An electron and two charges in a hard spheroid

Let r₁ and r₂ be the distances from z = −0.25 and z = 0.25 on the axis. An electron is kept to r₁ + r₂ < 2.5, with ψ = 0 on the boundary and H = −½∇² + 1/r₁ − 1/r₂, in effective atomic units. Enclose E, the lowest level with L_z = 2, in the 3D continuum.

Bounds are rounded outwards (lower ones down, upper ones up), as are the least and greatest ratios before they are added. Gaps come from the printed numbers.

Removing the wall and the repulsion gives E ≥ −1/18.

With ξ, η = (r₁ ± r₂)/0.5 and ψ = (x + iy)² f(ξ)g(η), 2r₁r₂(H − ε)ψ/ψ = α(ξ) + β(η), where
  αf = (1 − ξ²)f″ − 6ξf′ − 0.125εξ²f,
  βg = (η² − 1)g″ + 6ηg′ + (0.125εη² − η)g.
For positive f and g that vanish at the wall, min α + min β ≥ 0 proves E ≥ ε, and max α + max β ≤ 0 proves E ≤ ε, since (H − ε)ψ/ψ then has one sign (Barta). Put ξ = 1 + 4t in f and η = 1 − 2t in g, with derivatives in t from now on. When a quotient's numerator and denominator are expanded in t^j(1 − t)^(n − j), it is a weighted mean of the ratios of their coefficients.

At ε = 10.7:
  αf = −(½t + t²)f″ − (1.5 + 6t)f′ − (1.3375 + 10.7t + 21.4t²)f, and a finite α needs f″(1) = −5f′(1),
  f = (1 − t)(6 − 6t² + 3t⁴ − t⁵) = 6 − 6t − 6t² + 6t³ + 3t⁴ − 4t⁵ + t⁶,
  α = (0.975 + 4.8t − (99/8)t² − 7.8t³ + 14.3875t⁴ + 35.2375t⁵ − 53.5t⁶ + 21.4t⁷)/(6 − 6t² + 3t⁴ − t⁵),
  with ratios 0.975/6 ≈ 0.1625, (93/8)/42 ≈ 0.2768, 36.9/120 ≈ 0.3075, 36.45/180 ≈ 0.2025, −10.4375/153 ≈ −0.0682, 0.325/74 ≈ 0.0044, 2.6875/19 ≈ 0.1414, 3.125/2 ≈ 1.5625.
  βg = −(t − t²)g″ − (3 − 6t)g′ + (0.3375 − 3.35t + 5.35t²)g,
  g = 12 + t − 5t² + t³,
  β = (1.05 + 6.1375t − 25.8375t² + 46.4375t³ − 30.1t⁴ + 5.35t⁵)/(12 + t − 5t² + t³),
  with ratios 1.05/12 ≈ 0.0875, 11.3875/61 ≈ 0.1867, 9.2125/119 ≈ 0.0774, 16.25/112 ≈ 0.1451, 15.0625/51 ≈ 0.2953, 3.0375/9 ≈ 0.3375.
Since −0.069 + 0.077 > 0, E ≥ 10.7.

At ε = 11.3:
  αf = −(½t + t²)f″ − (1.5 + 6t)f′ − (1.4125 + 11.3t + 22.6t²)f,
  f = (1 − t)(5 + 3t − 9t² + t³ + 3t⁴ − t⁵) = 5 − 2t − 12t² + 10t³ + 2t⁴ − 4t⁵ + t⁶,
  α = (−4.0625 + 2.2625t + 21.8125t² − 75.5125t³ + 77.8625t⁴ + 10.9125t⁵ − 56.5t⁶ + 22.6t⁷)/(5 + 3t − 9t² + t³ + 3t⁴ − t⁵),
  with ratios −4.0625/5 ≈ −0.813, −26.175/38 ≈ −0.689, −49.925/114 ≈ −0.438, −74.7/176 ≈ −0.424, −103/152 ≈ −0.678, −41.825/74 ≈ −0.565, −8.9375/19 ≈ −0.470, −0.625/2 ≈ −0.313.
  βg = −(t − t²)g″ − (3 − 6t)g′ + (0.4125 − 3.65t + 5.65t²)g,
  g = 11 + t − 5t² + t³,
  β = (1.5375 + 6.2625t − 28.5625t² + 48.3125t³ − 31.9t⁴ + 5.65t⁵)/(11 + t − 5t² + t³),
  with ratios 1.5375/11 ≈ 0.140, 13.95/56 ≈ 0.249, 11.8625/109 ≈ 0.109, 15.575/102 ≈ 0.153, 11.775/46 ≈ 0.256, 1.3/8 ≈ 0.163.
Since −0.31 + 0.26 < 0, E ≤ 11.3.

Polynomials fitted to flatten α and β do better, and are checked exactly. Numerical solutions guide the fits and each ε. The ranges are taken at ε ≈ E, and gaps are relative to the rise 11.0 above the free level for charge 1. Degree 3 gave no enclosure.
degree | range of α | range of β | lower | upper | relative gap | seconds
2 | 11 | 0.18 | 10 | 33 | 2.1 | 0.1
4 | 0.35 | 0.0027 | 10.83 | 11.15 | 0.029 | 0.07
6 | 0.0092 | 2.0e-5 | 10.9864 | 10.9944 | 7.3e-4 | 0.1
8 | 1.2e-4 | 8.5e-8 | 10.99031 | 10.99043 | 1.1e-5 | 0.1
11 | 1.9e-6 | 7.0e-12 | 10.9903706 | 10.9903724 | 1.6e-7 | 0.2
15 | 2.7e-8 | 4.0e-16 | 10.990371484 | 10.990371509 | 2.3e-9 | 0.2
α and β approach the separation constants −0.1707 and 0.1707 (uncertified).

Scaling the wall and both foci together:
focus's z | lower | upper
0.175 | 22.448739 | 22.448740
0.225 | 13.572732 | 13.572733
0.25 | 10.990371 | 10.990372
0.35 | 5.598211 | 5.598212